Bazley against Temple for masses 2, 1 and 50 and charges −1, −1 and 10

In the 3D continuum (ħ = 1), three particles with masses 2, 1 and 50 and charges −1, −1 and 10 have
H = p₁²/4 + p₂²/2 + p₃²/100 + 1/r₁₂ − 10/r₁₃ − 10/r₂₃.
E is the bottom of the spectrum at zero total momentum.

Final and intermediate bounds are rounded outwards (lower ones down, upper ones up), with the masses around a fixed centre rounded up. Gaps come from the printed bounds.

1. Bazley's projection. Since p₃² = (p₁ + p₂)² = p₁²/2 − p₂² + 2((1/2)p₁ + p₂)², the kinetic energy is at least that of masses 1.97 and 1.03 around a fixed centre. Without 1/r₁₂ the ground state is exp(−19.7r₁₃ − 10.3r₂₃), at −197/2 − 103/2 = −150, and the next level is 309/8 higher. That alone gives E ≥ −150. The bare ground state has ⟨r₁₂⟩ = 3/39.4 + 3/20.6 − (3·19.7² + 7·19.7·10.3 + 3·10.3²)/(2·30³) ≤ 0.1681, so by Cauchy–Schwarz 1/r₁₂ is at least 1/0.1681 times its projector. That lifts this one state and leaves the next level where it is.
E ≥ −150 + min(1/0.1681, 309/8) ≥ −144.052. It also shows that H's second level is at least −111.375.

2. Unscreened exponents. For ψ = exp(−19.2r₁₃ − 9.8r₂₃),
Hψ/ψ = −144.8268 − 0.016/r₁₃ − 0.004/r₂₃ + 1/r₁₂ − 3.7632·cos θ, with θ the angle at 3.
1/r₁₃ has mean and standard deviation 19.2, and 1/r₂₃ has 9.8; cos θ has mean 0 and variance 1/3. These are independent. Particle 2's cloud has the potential 1/r − (9.8 + 1/r)e^(−19.6r), and ⟨1/r₁₂²⟩ = ∫k dk/((1 + k²/1474.56)(1 + k²/384.16))².
⟨1/r₁₂⟩ = 19.2·9.8·(19.2² + 3·19.2·9.8 + 9.8²)/29³ ≈ 7.939922
⟨1/r₁₂²⟩ = 2·188.16²·464.68/272.6² − 8·188.16⁴·ln(19.2/9.8)/272.6³ ≈ 109.8649, so Var(1/r₁₂) ≈ 46.823
⟨1/(r₁₂r₁₃)⟩ = 19.2²·9.8·38.8/29² ≈ 166.6726, so their covariance is about 14.226
⟨1/(r₁₂r₂₃)⟩ = 9.8²·19.2·48.2/29² ≈ 105.6828, so their covariance is about 27.872
⟨cos θ/r₁₂⟩ = 188.16²/29³ ≈ 1.4516
H's mean is −144.8268 − 0.016·19.2 − 0.004·9.8 + 7.939922, between −137.234 and −137.233, so E ≤ −137.233. Its variance, about (0.016·19.2)² + (0.004·9.8)² + 3.7632²/3 + 46.823 − 0.032·14.226 − 0.008·27.872 − 7.5264·1.4516, is at most 40.04.
Temple's inequality, mean − variance/(second level − mean), gives E ≥ −137.234 − 40.04/(137.233 − 111.375) ≥ −138.783.

3. Screened exponents. For ψ = exp(−19r₁₃ − 9.2r₂₃),
Hψ/ψ = −137.0264 − 0.12/r₁₃ − 0.616/r₂₃ + 1/r₁₂ − 3.496·cos θ.
1/r₁₃ has mean and standard deviation 19, and 1/r₂₃ has 9.2.
⟨1/r₁₂⟩ = 19·9.2·(19² + 3·19·9.2 + 9.2²)/28.2³ ≈ 7.561078
⟨1/r₁₂²⟩ = 2·174.8²·445.64/276.36² − 8·174.8⁴·ln(19/9.2)/276.36³ ≈ 99.94047, so Var(1/r₁₂) ≈ 42.771
⟨1/(r₁₂r₁₃)⟩ = 19²·9.2·37.4/28.2² ≈ 156.1955, so their covariance is about 12.535
⟨1/(r₁₂r₂₃)⟩ = 9.2²·19·47.2/28.2² ≈ 95.44936, so their covariance is about 25.887
⟨cos θ/r₁₂⟩ = 174.8²/28.2³ ≈ 1.3625
H's mean is −137.0264 − 0.12·19 − 0.616·9.2 + 7.561078, between −137.413 and −137.412, so E ≤ −137.412. Its variance, about (0.12·19)² + (0.616·9.2)² + 3.496²/3 + 42.771 − 0.24·12.535 − 1.232·25.887 − 6.992·1.3625, is at most 39.74.
Temple's inequality gives E ≥ −137.413 − 39.74/(137.412 − 111.375) ≥ −138.940.

4. Retuned exponents, aimed at Temple's bound. For ψ = exp(−19.2r₁₃ − 9.5r₂₃),
Hψ/ψ = −141.8739 − 0.016/r₁₃ − 0.31/r₂₃ + 1/r₁₂ − 3.648·cos θ.
1/r₁₃ has mean and standard deviation 19.2, and 1/r₂₃ has 9.5.
⟨1/r₁₂⟩ = 19.2·9.5·(19.2² + 3·19.2·9.5 + 9.5²)/28.7³ ≈ 7.76276
⟨1/r₁₂²⟩ = 2·182.4²·458.89/278.39² − 8·182.4⁴·ln(19.2/9.5)/278.39³ ≈ 105.207, so Var(1/r₁₂) ≈ 44.947
⟨1/(r₁₂r₁₃)⟩ = 19.2²·9.5·38.2/28.7² ≈ 162.415, so their covariance is about 13.370
⟨1/(r₁₂r₂₃)⟩ = 9.5²·19.2·47.9/28.7² ≈ 100.767, so their covariance is about 27.021
⟨cos θ/r₁₂⟩ = 182.4²/28.7³ ≈ 1.4074
H's mean is −141.8739 − 0.016·19.2 − 0.31·9.5 + 7.76276, between −137.364 and −137.363, so E ≤ −137.363. Its variance, about (0.016·19.2)² + (0.31·9.5)² + 3.648²/3 + 44.947 − 0.032·13.370 − 0.62·27.021 − 7.296·1.4074, is at most 30.71.
Temple's inequality gives E ≥ −137.364 − 30.71/(137.363 − 111.375) ≥ −138.546.

Result: −138.546 ≤ E ≤ −137.412. Relative to the trial state's total binding, 137.412, the gaps are 9.2% (no repulsion), 4.8% (Bazley), 1.00% (Temple, unscreened exponents), 1.1% (Temple, screened exponents) and 0.83% (Temple, retuned exponents). A large basis gives −137.450 (uncertified), 1.096 above the lower bound and 0.038 below the upper. By Eckart's inequality, the ground state's weight in exp(−19r₁₃ − 9.2r₂₃) is at least (137.412 − 111.375)/(138.546 − 111.375) ≥ 0.958.

Second case. Three particles with masses 2, 1 and 50 and charges −1/2, −1 and 10 have
H = p₁²/4 + p₂²/2 + p₃²/100 + 1/(2r₁₂) − 5/r₁₃ − 10/r₂₃.

1. Bazley's projection. Dropping p₃²/100 leaves the masses 2 and 1 around a fixed centre. Without 1/(2r₁₂) the ground state is exp(−10r₁₃ − 10r₂₃), at −25 − 50 = −75, and the next level is 75/4 higher. That alone gives E ≥ −75. The bare ground state has ⟨r₁₂⟩ = 35/(16·10) = 7/32, so by Cauchy–Schwarz 1/(2r₁₂) is at least (1/2)/(7/32) times its projector.
E ≥ −75 + min((1/2)/(7/32), 75/4) = −509/7 ≥ −72.715. It also shows that H's second level is at least −56.25.

2. Unscreened exponents. For ψ = exp(−9.62r₁₃ − 9.8r₂₃),
Hψ/ψ = −73.041944 + 0.0024/r₁₃ − 0.004/r₂₃ + 1/(2r₁₂) − 1.88552·cos θ, with θ the angle at 3.
1/r₁₃ has mean and standard deviation 9.62, and 1/r₂₃ has 9.8; cos θ has mean 0 and variance 1/3. These are independent. Particle 2's cloud has the potential 1/r − (9.8 + 1/r)e^(−19.6r), and ⟨1/r₁₂²⟩ = ∫k dk/((1 + k²/370.1776)(1 + k²/384.16))².
⟨1/r₁₂⟩ = 9.62·9.8·(9.62² + 3·9.62·9.8 + 9.8²)/19.42³ ≈ 6.06812
⟨1/r₁₂²⟩ = 2·94.276²·188.5844/3.4956² − 8·94.276⁴·ln(9.8/9.62)/3.4956³ ≈ 62.8442, so Var(1/r₁₂) ≈ 26.022
⟨1/(r₁₂r₁₃)⟩ = 9.62²·9.8·29.22/19.42² ≈ 70.2681, so their covariance is about 11.893
⟨1/(r₁₂r₂₃)⟩ = 9.8²·9.62·29.04/19.42² ≈ 71.1419, so their covariance is about 11.674
⟨cos θ/r₁₂⟩ = 94.276²/19.42³ ≈ 1.2135
H's mean is −73.041944 + 0.0024·9.62 − 0.004·9.8 + (1/2)·6.06812, between −70.024 and −70.023, so E ≤ −70.023. Its variance, about (0.0024·9.62)² + (0.004·9.8)² + 1.88552²/3 + (1/4)·26.022 + 0.0024·11.893 − 0.004·11.674 − 1.88552·1.2135, is at most 5.387.
Temple's inequality, mean − variance/(second level − mean), gives E ≥ −70.024 − 5.387/(70.023 − 56.25) ≥ −70.416.

3. Screened exponents. For ψ = exp(−9.3r₁₃ − 9.7r₂₃),
Hψ/ψ = −70.4733 − 0.164/r₁₃ − 0.106/r₂₃ + 1/(2r₁₂) − 1.8042·cos θ.
1/r₁₃ has mean and standard deviation 9.3, and 1/r₂₃ has 9.7.
⟨1/r₁₂⟩ = 9.3·9.7·(9.3² + 3·9.3·9.7 + 9.7²)/19³ ≈ 5.93434
⟨1/r₁₂²⟩ = 2·90.21²·180.58/7.6² − 8·90.21⁴·ln(9.7/9.3)/7.6³ ≈ 60.1080, so Var(1/r₁₂) ≈ 24.892
⟨1/(r₁₂r₁₃)⟩ = 9.3²·9.7·28.7/19² ≈ 66.6979, so their covariance is about 11.509
⟨1/(r₁₂r₂₃)⟩ = 9.7²·9.3·28.3/19² ≈ 68.5971, so their covariance is about 11.034
⟨cos θ/r₁₂⟩ = 90.21²/19³ ≈ 1.1864
H's mean is −70.4733 − 0.164·9.3 − 0.106·9.7 + (1/2)·5.93434, between −70.060 and −70.059, so E ≤ −70.059. Its variance, about (0.164·9.3)² + (0.106·9.7)² + 1.8042²/3 + (1/4)·24.892 − 0.164·11.509 − 0.106·11.034 − 1.8042·1.1864, is at most 5.494.
Temple's inequality gives E ≥ −70.060 − 5.494/(70.059 − 56.25) ≥ −70.458.

4. Retuned exponents, aimed at Temple's bound. For ψ = exp(−9.5r₁₃ − 9.75r₂₃),
Hψ/ψ = −71.946875 − 0.06/r₁₃ − 0.055/r₂₃ + 1/(2r₁₂) − 1.8525·cos θ.
1/r₁₃ has mean and standard deviation 9.5, and 1/r₂₃ has 9.75.
⟨1/r₁₂⟩ = 9.5·9.75·(9.5² + 3·9.5·9.75 + 9.75²)/19.25³ ≈ 6.01441
⟨1/r₁₂²⟩ = 2·92.625²·185.3125/4.8125² − 8·92.625⁴·ln(9.75/9.5)/4.8125³ ≈ 61.7375, so Var(1/r₁₂) ≈ 25.564
⟨1/(r₁₂r₁₃)⟩ = 9.5²·9.75·29/19.25² ≈ 68.8634, so their covariance is about 11.727
⟨1/(r₁₂r₂₃)⟩ = 9.75²·9.5·28.75/19.25² ≈ 70.0663, so their covariance is about 11.426
⟨cos θ/r₁₂⟩ = 92.625²/19.25³ ≈ 1.2027
H's mean is −71.946875 − 0.06·9.5 − 0.055·9.75 + (1/2)·6.01441, between −70.046 and −70.045, so E ≤ −70.045. Its variance, about (0.06·9.5)² + (0.055·9.75)² + 1.8525²/3 + (1/4)·25.564 − 0.06·11.727 − 0.055·11.426 − 1.8525·1.2027, is at most 4.588.
Temple's inequality gives E ≥ −70.046 − 4.588/(70.045 − 56.25) ≥ −70.379.

Result: −70.379 ≤ E ≤ −70.059. Relative to the trial state's total binding, 70.059, the gaps are 7.1% (no repulsion), 3.8% (Bazley), 0.51% (Temple, unscreened exponents), 0.57% (Temple, screened exponents) and 0.46% (Temple, retuned exponents). A large basis gives −70.074 (uncertified). By Eckart's inequality, the ground state's weight in exp(−9.3r₁₃ − 9.7r₂₃) is at least (70.059 − 56.25)/(70.379 − 56.25) ≥ 0.977.